LiH³⁺ at a bond length of 1: a lower bound from the local energy, built term by term

An electron moves around two fixed nuclei on the z axis: A, of charge 3, at z = −0.5, and B, of charge 1, at z = 0.5. Its distances are a from A and b from B. E is the ground-state energy. In atomic units, without the constant Coulomb energy between A and B,
  H = −∇²/2 + V, with V = −3/a − 1/b.
A large variational calculation gives E ≈ −5.52097 (computed), and the continuum starts at 0. The task is to prove a lower bound without a basis set.

Use the prolate spheroidal coordinates λ = a + b and μ = a − b, and let p = λ² − μ², so that λ ≥ 1, −1 ≤ μ ≤ 1 and V = 4μ/p − 8λ/p. The lowest state is unique and has no nodes, so it is a function of λ and μ. With Δ = ∇²,
  |∇λ|² = 4(λ² − 1)/p, |∇μ|² = 4(1 − μ²)/p, ∇λ·∇μ = 0, Δλ = 8λ/p, Δμ = −8μ/p.

The local energy of φ = exp(−S) is
  W = Hφ/φ = V + ΔS/2 − |∇S|²/2.
For any state ψ of this form, integration by parts gives ⟨ψ|H − W|ψ⟩ = ∫|∇ψ − ψ∇φ/φ|²/2 ≥ 0, so E ≥ inf W (Barta's inequality). Here S must be finite inside the region. It may have cusps, but no kink across a surface, which would add a delta function to W. W is concave in the coefficients of S, so optimizing them is a convex problem with one constraint for each configuration, and only a few constraints are active. Adding a multiple of f to S changes W at the rate Δf/2 − ∇S·∇f. It can raise the best bound by at most its coefficient times the sum of these rates, weighted by the active constraints' Lagrange multipliers. Limits are for ε → 0⁺. Where W diverges, the constraint is that its leading coefficient is not negative, and the rates are those of that coefficient. The rates use the printed coefficients. Multipliers and optimized values are only computed. The multipliers add up to 1, apart from those where W diverges, and negligible ones are left out. “Proved” means that W ≥ the bound, with its denominators cleared, was verified rigorously for all configurations by Bernstein subdivision. Proved bounds are rounded down, and the gaps and their percentages come from the bounds and E as printed.

Start with S = αλ + βμ, for which
  W = −2α²(λ² − 1)/p − 2β²(1 − μ²)/p + 4(α − 2)λ/p + 4(1 − β)μ/p.
With β = 1 and α = 2, E ≥ −8 is proved, which leaves a gap of 2.5 to the computed E.
At the optimum, the active constraints are:
  (1) λ = 2, μ = 1 (on the axis, 0.50 from B): W = −2α² + 8α/3 − 4β/3 − 4, multiplier 1
  (2) λ = 1, μ = ε − 1 (at A): εW → 2α + 2β − 6, multiplier 1.7
  (3) λ = 1 + ε, μ = 1 (at B): εW → 2α − 2β − 2, multiplier 1
Constraint (1) lies on μ = 1, where
  W = −2α² + 4(1 − β)/(λ² − 1) + 4(α − 2)λ/(λ² − 1).

Each new term comes from a scan of simple ones, with constants sized from the variational wave function. Every candidate in turn is added, with all the coefficients roughly optimized, and one is picked by how much of the gap it closes, with a penalty for a long Δf. The other candidates shown are sampled afterwards, favouring those that gain, but leaving out any that beat it or nearly tie. Pairs of the candidates shown are tried too, though some may be skipped. A pair is kept only if it looks clearly better than those tried that include the term picked and have no tiny coefficient. The search also tries dropping a term that it added earlier, or changing any constant in it. These tries are reported only when they are adopted.

Round 1. About 11 candidates are tried for a term γf, including these:
  f = 1/λ, Δf = −8/(λ³p).
  f = λμ², Δf = 8(λ − 2λμ²)/p.
  f = ln(1 + λ²), Δf = (8(3λ² − 1)/(1 + λ²) + 16(λ² − λ⁴)/(1 + λ²)²)/p.
  f = μ²/(1 + μ²), Δf = (8(1 − 3μ²)/(1 + μ²) + 8(7μ⁴ − 5μ²)/(1 + μ²)² + 32(μ⁴ − μ⁶)/(1 + μ²)³)/p.
With all the coefficients optimized again:
  f | rates at (1), (2), (3) | weighted sum | best γ | bound
  1/λ | 1.8, −2, −2 | −3.6 | no gain (meaning under about 1% of what is left to gain)
  λμ² | −11, −2, −2 | −16 | −0.28 | −6.38
  ln(1 + λ²) | −4.7, 2, 2 | 0.7 | no gain
  μ²/(1 + μ²) | −0.67, −1, −1 | −3.4 | −0.64 | −6.20
Keep μ²/(1 + μ²), so that S = αλ + βμ + γμ²/(1 + μ²).
With γ = −0.64, β = 1 and α = 1.7, E ≥ −6.22 is proved, which leaves a gap of 0.70.
At the optimum, the active constraints are:
  (1) λ = 1.33, μ = −0.15 (0.59 from A): multiplier 0.5
  (2) λ = 1.33, μ = −1 (on the axis, 0.17 from A): multiplier 0.35
  (3) λ = 1.36, μ = 1 (on the axis, 0.18 from B): multiplier 0.15
Constraint (2) lies on μ = −1, where
  W = −2α² + 2(2β − γ − 2)/(λ² − 1) + 4(α − 2)λ/(λ² − 1).

Round 2. About 10 candidates are tried for a term δf, including these:
  f = λ², Δf = 8(3λ² − 1)/p. It makes ε²W → −8δ² at λ = 1/ε + 1, μ = 0, so δ = 0.
  f = μ²/(0.2 + μ²), Δf = (8(1 − 3μ²)/(0.2 + μ²) + 8(7μ⁴ − 5μ²)/(0.2 + μ²)² + 32(μ⁴ − μ⁶)/(0.2 + μ²)³)/p.
  f = μ⁶, Δf = 24(5μ⁴ − 7μ⁶)/p.
  f = μ²/(0.5 + μ²), Δf = (8(1 − 3μ²)/(0.5 + μ²) + 8(7μ⁴ − 5μ²)/(0.5 + μ²)² + 32(μ⁴ − μ⁶)/(0.5 + μ²)³)/p.
With all the coefficients optimized again:
  f | rates at (1), (2), (3) | weighted sum | best δ | bound
  μ²/(0.2 + μ²) | 8.2, −1.4, −1.3 | 3.4 | 0.099 | −6.10
  μ⁶ | 0.018, −31, −28 | −15 | −0.045 | −5.77
  μ²/(0.5 + μ²) | 4.7, −2.3, −2.1 | 1.2 | 0.51 | −5.93
Keep μ⁶, so that S = αλ + βμ + γμ²/(1 + μ²) + δμ⁶.
With δ = −0.044, γ = −0.41, β = 1.06 and α = 1.61, E ≥ −5.78 is proved, which leaves a gap of 0.26.
At the optimum, the active constraints are:
  (1) λ = 1.35, μ = −0.86 (0.25 from A): multiplier 0.58
  (2) λ = 1.37, μ = −0.15 (0.61 from A): multiplier 0.36
  (3) λ = 1.36, μ = 0.99 (0.19 from B): multiplier 0.06

Round 3. Try other constants in the term μ²/(1 + μ²), written as μ²/(k + μ²):
  k = 0.2: −6.204
  k = 0.5: −5.947
  k = 3: −5.668
  k = 5: −5.692
Keep k = 3, so that S = αλ + βμ + γμ²/(3 + μ²) + δμ⁶.
With δ = −0.009, γ = −1.01, β = 1.004 and α = 1.6, E ≥ −5.673 is proved, which leaves a gap of 0.15.
At the optimum, the active constraints are:
  (1) λ = 1.36, μ = −0.49 (0.44 from A): multiplier 0.54
  (2) λ = 1.36, μ = −0.88 (0.24 from A): multiplier 0.41
  (3) λ = 1.36, μ = 1 (on the axis, 0.18 from B): multiplier 0.05

Round 4. About 10 candidates are tried for a term ηf, including these:
  f = λ². It makes ε²W → −8η² at λ = 1/ε + 1, μ = 0, so η = 0.
  f = λμ².
  f = ln(10 + λ²), Δf = (8(3λ² − 1)/(10 + λ²) + 16(λ² − λ⁴)/(10 + λ²)²)/p.
  f = 1/λ.
With all the coefficients optimized again:
  f | rates at (1), (2), (3) | weighted sum | best η | bound
  λμ² | 4.19, −3.87, −12.8 | 0.036 | no gain
  ln(10 + λ²) | 0.12, 0.18, 0.23 | 0.15 | 0.30 | −5.623
  1/λ | 0.84, 1.3, 1.6 | 1.1 | 0.036 | −5.635
Keep ln(10 + λ²), so that S = αλ + βμ + γμ²/(3 + μ²) + δμ⁶ + η ln(10 + λ²).
With η = 0.3, δ = −0.009, γ = −1, β = 1.003 and α = 1.524, E ≥ −5.625 is proved, which leaves a gap of 0.10.

So far, S = 1.524λ + 1.003μ − μ²/(3 + μ²) − 0.009μ⁶ + 0.3 ln(10 + λ²)
gives E ≥ −5.625. The gap is 4.2% of the first one, and 1.9% of the binding energy. Optimized, all the terms give −5.623, and leaving out one that was added earlier would give:
  without μ²/(3 + μ²): −6.35
  without μ⁶: −5.686

The search went further. Those steps are left out, as each gained little or was not proved, but they did lead to a better bound. The best one proved is E ≥ −5.611, which leaves a gap of 0.090, and comes from
  S = 1.521λ + 1.002μ − μ²/(3 + μ²) − 0.009μ⁶ + 0.3 ln(10 + λ²) − 0.015μ²/(0.2 + μ²).